Charge transfer with four strictly correlated electrons on 8 sites of a triangular lattice

A finite lattice model has four electrons, at most one per site. Along two unit vectors at 60°, the sites are A (2,0), B (0,1), C (1,1), D (0,2), E (5,0), F (7,0), G (5,1), H (6,1):

     A     E   F
  B C       G H
   D

The gate-screened pair energy 200(1/r − 1/√(r² + 16)) is rounded to w = 151, 70, 55, 27, 18, 15, 12, 11, 9, 7, 6, 5, 4 at squared distances r² = 1, 3, 4, 9, 13, 16, 19, 21, 25, 31, 36, 39, 43. For 0 ≤ x ≤ 0.85 the mean occupations are ρ = A 0.15 + x, B 0.15 + x, C 0.2, D 0.2, E 0.6, F 1 − x, G 0.7, H 1 − x. A plan is a mixture of configurations (lists of occupied sites) with these means, and V(x) is the least mean repulsion of any plan.

The pair energies are
   B   C   D  E  F   G   H
A 70 151  55 27  9  18  11
B    151 151 11  4   9   6
C        151 18  7  15   9
D            12  5  11   7
E               55 151  70
F                   70 151
G                      151

Lower bounds. For a potential u on the sites, let c be the least of repulsion minus summed u over the 70 configurations. Averaging over a plan gives V(x) ≥ c + Σ u_i ρ_i(x), a line of slope u_A + u_B − u_F − u_H. Each u below is optimal at the stated x, and a configuration that attains c is in brackets.
1. At x = 0, u = (19, 0, 12, 3, 257, 250, 351, 348) has c = 410 − 968 = −558 (AFGH) and Σuρ = 1003.75 − 579x, so V ≥ 445.75 − 579x.
2. At x = 0.85, u = (165, 147, 234, 134, 106, 0, 110, 19) has c = 414 − 656 = −242 (ABCG) and Σuρ = 280 + 293x, so V ≥ 38 + 293x.
3. Lines 1 and 2 cross at x ≈ 0.47, where u = (0, 54, 70, 41, 120, 99, 190, 184) has c = 195 − 358 = −163 (ABEH) and Σuρ = 518.3 − 229x, so V ≥ 355.3 − 229x.
4. Lines 1 and 3 cross at x ≈ 0.26, where u = (38, 12, 25, 0, 171, 157, 258, 255) has c = 265 − 563 = −298 (ABGH) and Σuρ = 707.7 − 362x, so V ≥ 409.7 − 362x.
5. Lines 2 and 3 cross at x ≈ 0.61, where u = (0, 53, 69, 40, 120, 14, 190, 99) has c = 286 − 363 = −77 (ABEG) and Σuρ = 347.75 − 60x, so V ≥ 270.75 − 60x.
6. Lines 1 and 4 cross at x ≈ 0.17, where u = (20, 0, 13, 3, 168, 160, 261, 258) has c = 253 − 542 = −289 (ADGH) and Σuρ = 707.7 − 398x, so V ≥ 418.7 − 398x.
7. Lines 3 and 4 cross at x ≈ 0.41, where u = (41, 12, 28, 0, 161, 141, 232, 226) has c = 180 − 426 = −246 (ABFG) and Σuρ = 639.55 − 314x, so V ≥ 393.55 − 314x.
8. Lines 3 and 5 cross at x ≈ 0.50, where u = (0, 54, 70, 41, 120, 15, 190, 100) has c = 195 − 274 = −79 (ABEH) and Σuρ = 350.3 − 61x, so V ≥ 271.3 − 61x.
9. Lines 2 and 5 cross at x ≈ 0.66, where u = (165, 147, 234, 134, 106, 0, 176, 85) has c = 414 − 722 = −308 (ABCG) and Σuρ = 392.2 + 227x, so V ≥ 84.2 + 227x.
10. Lines 1 and 6 cross at x ≈ 0.15, where u = (20, 0, 13, 3, 258, 250, 351, 348) has c = 410 − 969 = −559 (AFGH) and Σuρ = 1004.7 − 578x, so V ≥ 445.7 − 578x.
11. Lines 4 and 7 cross at x ≈ 0.34, where u = (38, 12, 25, 0, 158, 157, 245, 242) has c = 180 − 452 = −272 (ABFG) and Σuρ = 677.8 − 349x, so V ≥ 405.8 − 349x.

Upper bounds. At both ends, and wherever the highest line changes, a plan attains it:
x = 0: 0.3 EFGH + 0.2 CFGH + 0.2 DEFH + 0.15 AFGH + 0.1 BEFH + 0.05 BFGH costs 0.3·648 + 0.2·403 + 0.2·300 + 0.15·410 + 0.1·297 + 0.05·391 = 445.75.
Lines 1 and 10, x = 0.05: 0.2 AFGH + 0.2 CFGH + 0.2 DEFH + 0.2 EFGH + 0.1 BEFH + 0.05 BEFG + 0.05 BEGH costs 0.2·410 + 0.2·403 + 0.2·300 + 0.2·648 + 0.1·297 + 0.05·300 + 0.05·398 = 416.8.
Lines 10 and 6, x = 27/180 = 0.15: 0.3 AFGH + 0.2 DEFH + 0.15 BEFG + 0.15 BEGH + 0.1 CEFH + 0.1 CFGH costs 0.3·410 + 0.2·300 + 0.15·300 + 0.15·398 + 0.1·310 + 0.1·403 = 359.
Lines 6 and 4, x = 9/36 = 0.25: 0.25 BEFG + 0.2 ADGH + 0.2 AFGH + 0.2 CEFH + 0.1 BEFH + 0.05 BEGH costs 0.25·300 + 0.2·253 + 0.2·410 + 0.2·310 + 0.1·297 + 0.05·398 = 319.2.
Lines 4 and 11, x = 3.9/13 = 0.3: 0.3 BEFG + 0.2 ADGH + 0.2 CEFH + 0.1 ABGH + 0.1 AFGH + 0.05 AEFH + 0.05 BEFH costs 0.3·300 + 0.2·253 + 0.2·310 + 0.1·265 + 0.1·410 + 0.05·323 + 0.05·297 = 301.1.
Lines 11 and 7, x = 12.25/35 = 0.35: 0.3 BEFG + 0.2 ADGH + 0.2 CEFH + 0.15 ABGH + 0.1 AEFH + 0.05 ABFG costs 0.3·300 + 0.2·253 + 0.2·310 + 0.15·265 + 0.1·323 + 0.05·180 = 283.65.
Lines 7 and 3, x = 38.25/85 = 0.45: 0.25 ABGH + 0.2 ADEH + 0.2 BEFG + 0.15 ABFG + 0.1 CEFG + 0.1 CEFH costs 0.25·265 + 0.2·182 + 0.2·300 + 0.15·180 + 0.1·316 + 0.1·310 = 252.25.
Lines 3 and 8, x = 84/168 = 0.5: 0.2 ABFG + 0.2 ABGH + 0.2 ADEH + 0.15 BEFG + 0.15 CEFG + 0.05 ABEH + 0.05 BCEH costs 0.2·180 + 0.2·265 + 0.2·182 + 0.15·300 + 0.15·316 + 0.05·195 + 0.05·265 = 240.8.
Lines 8 and 5, x = 0.55: 0.25 ABFG + 0.2 ADEH + 0.15 ABGH + 0.1 ABEH + 0.1 BCEG + 0.1 BEFG + 0.1 CEFG costs 0.25·180 + 0.2·182 + 0.15·265 + 0.1·195 + 0.1·355 + 0.1·300 + 0.1·316 = 237.75.
Lines 5 and 9, x = 186.55/287 = 0.65: 0.35 ABFG + 0.2 ADEH + 0.2 BCEG + 0.1 ABEG + 0.1 ABEH + 0.05 ABGH costs 0.35·180 + 0.2·182 + 0.2·355 + 0.1·286 + 0.1·195 + 0.05·265 = 231.75.
Lines 9 and 2, x = 46.2/66 = 0.7: 0.3 ABFG + 0.15 ABEG + 0.15 ABEH + 0.15 ADEH + 0.15 BCEG + 0.05 ABCG + 0.05 ABDG costs 0.3·180 + 0.15·286 + 0.15·195 + 0.15·182 + 0.15·355 + 0.05·414 + 0.05·314 = 243.1.
x = 0.85: 0.3 ABEG + 0.2 ABCG + 0.2 ABDG + 0.15 ABEF + 0.15 ABEH costs 0.3·286 + 0.2·414 + 0.2·314 + 0.15·176 + 0.15·195 = 287.05.
Mixing neighbouring plans attains it in between, so V is exact throughout. Its greatest sag below its end-to-end chord is 111.6, and relative to that the largest gap was 66% with 2 lines, 18% with 3, 16% with 4, 3.1% with 5 or 6, 2.4% with 7 or 8 and 0.42% with 9 or 10.

At a kink two potentials are optimal, so their difference stops a combination of counts n from fluctuating:
x | slope | in every optimal plan
0.05 | −579 → −578 | n(ACE) = 1
0.15 | −578 → −398 | n(ABCD) = 1
0.25 | −398 → −362 | 7n(A) + 5n(BC) + 2n(E) = 7, and also n(AE) = 1
0.3 | −362 → −349 | n(EGH) = 2
0.35 | −349 → −314 | 19n(FH) + 16n(G) + 3n(BD) = 38, and also n(FGH) = 2
0.45 | −314 → −229 | 84n(BC) + 83n(D) + n(AE) = 85, and also n(BCD) = 1
0.5 | −229 → −61 | n(FH) = 1
0.55 | −61 → −60 | n(AEG) = 2
0.65 | −60 → 227 | 179n(AC) + 108n(BD) = 287
0.7 | 227 → 293 | n(GH) = 1
For any bias b between −60 and 227, V(x) − bx is least at x = 0.65.